A one-dimensional cluster ABC with contact forces

The real line holds one particle A of mass 1, one particle B of mass 9 and a fixed centre C. H = Σpᵢ²/2mᵢ + Σgᵢⱼδ(xᵢ − xⱼ) over three pairs (ħ = 1), where g(AB) = −1, g(AC) = −3 and g(BC) = −1. Is ABC stable, and where is the bottom E of its spectrum?

Decimal bounds, including those on the margin of stability, are rounded outwards (lower ones down, upper ones up). Percentages come from the printed bounds.

A pair of reduced mass μ has the cusp exp(−κ|x|), with κ = −μg: κ(AB) = 1 × 9/10 = 9/10, κ(AC) = 3 × 1 = 3 and κ(BC) = 1 × 9 = 9. So AB is bound at −½ × 9/10 × 1 = −9/20, AC is bound at −½ × 3 × 3 = −9/2 and BC is bound at −½ × 9 × 1 = −9/2.

Share each particle's kinetic energy equally among its attractive pairs (two for A, two for B), which then have reduced masses μ(AB) = 9/5, μ(AC) = 2 and μ(BC) = 18. That gives E ≥ −Σμg²/2 = −189/10 = −18.9000.

Barta: E is at least the least Hψ/ψ of any positive ψ. The product ψ of the three cusps cancels every δ, and decays in each gap at the rate a = Σκ of the pairs spanning it. With vᵢ = −∂ᵢ ln ψ/mᵢ, the three orderings up to reflection have
ordering | a | v | Hψ/ψ = −Σ½mv² | probability
ABC | 39/10, 12 | −39/10, −9/10, 0 | −1521/200 − 729/200 = −45/4 | 33/86
ACB | 39/10, 99/10 | −39/10, 0, 11/10 | −1521/200 − 1089/200 = −261/20 | 20/43
BAC | 99/10, 12 | −11/10, −21/10, 0 | −1089/200 − 441/200 = −153/20 | 13/86
The least value, in ACB, proves E ≥ −261/20 = −13.0500. The probabilities go as 1/Πa, and averaging gives E ≤ −9927/860 ≤ −11.5430.

The v need not be a gradient. Squaring ∂ᵢ + mᵢvᵢ proves E ≥ −max Σ½mv² whenever the separation speeds of two neighbours, before and after their exchange, add up to at least −2g: 2 for AB, 6 for AC and 2 for BC. The centre C keeps v = 0. The optimum rounds to this, with v reversed and negated in mirror images.
ordering | v | Σ½mv²
ABC | −3.93, −0.94, 0 | 11.69865
ACB | −3.62, 0, 1.06 | 11.6084
BAC | −1.39, −2.38, 0 | 11.52665
In ACB, for instance, AC has 3.62 + 2.38 = 6 with CAB and CB has 1.06 + 0.94 = 2 with ABC. Hence E ≥ −11.69865.

For an upper bound, let the rate in a gap depend freely on the two groups that it separates: a = 3.8 for A–BC, 10.1 for B–AC and 12.5 for C–AB.
ordering | probability | v | Σ½mv² | contacts Σga
ABC | 0.3826 | −3.8, −29/30, 0 | 11.43 | −3.8 − 12.5 = −16.3
ACB | 0.4735 | −3.8, 0, 101/90 | 12.89 | −11.4 − 10.1 = −21.5
BAC | 0.1439 | −101/90, −2.4, 0 | 8.547 | −10.1 − 37.5 = −47.6
The unrounded entries give E ≤ −11.5643, and sums of 3, 8 and 24 such functions give −11.5719, −11.5808 and −11.5834 (0.50 s).

Against E ≤ −11.5834, relative gaps are 63% for shared kinetic energy, 13% for Barta and 0.43% for the unrounded v, whose bound is −11.6332 (9 ms). Uncertified, the optimum's multipliers (and the trial state) give probability 0.496 (0.482) to ACB, 0.384 (0.380) to ABC and 0.120 (0.138) to BAC, while ⟨δ⟩ is 3.02 (2.92) for AB, 3.59 (3.56) for AC and 9.49 (9.57) for BC.

Thresholds are −9/2 for A + BC, −9/2 for B + AC and −9/20 for C + AB. So ABC is stable, by at least 7.0834 and at most 7.1332, against A + BC.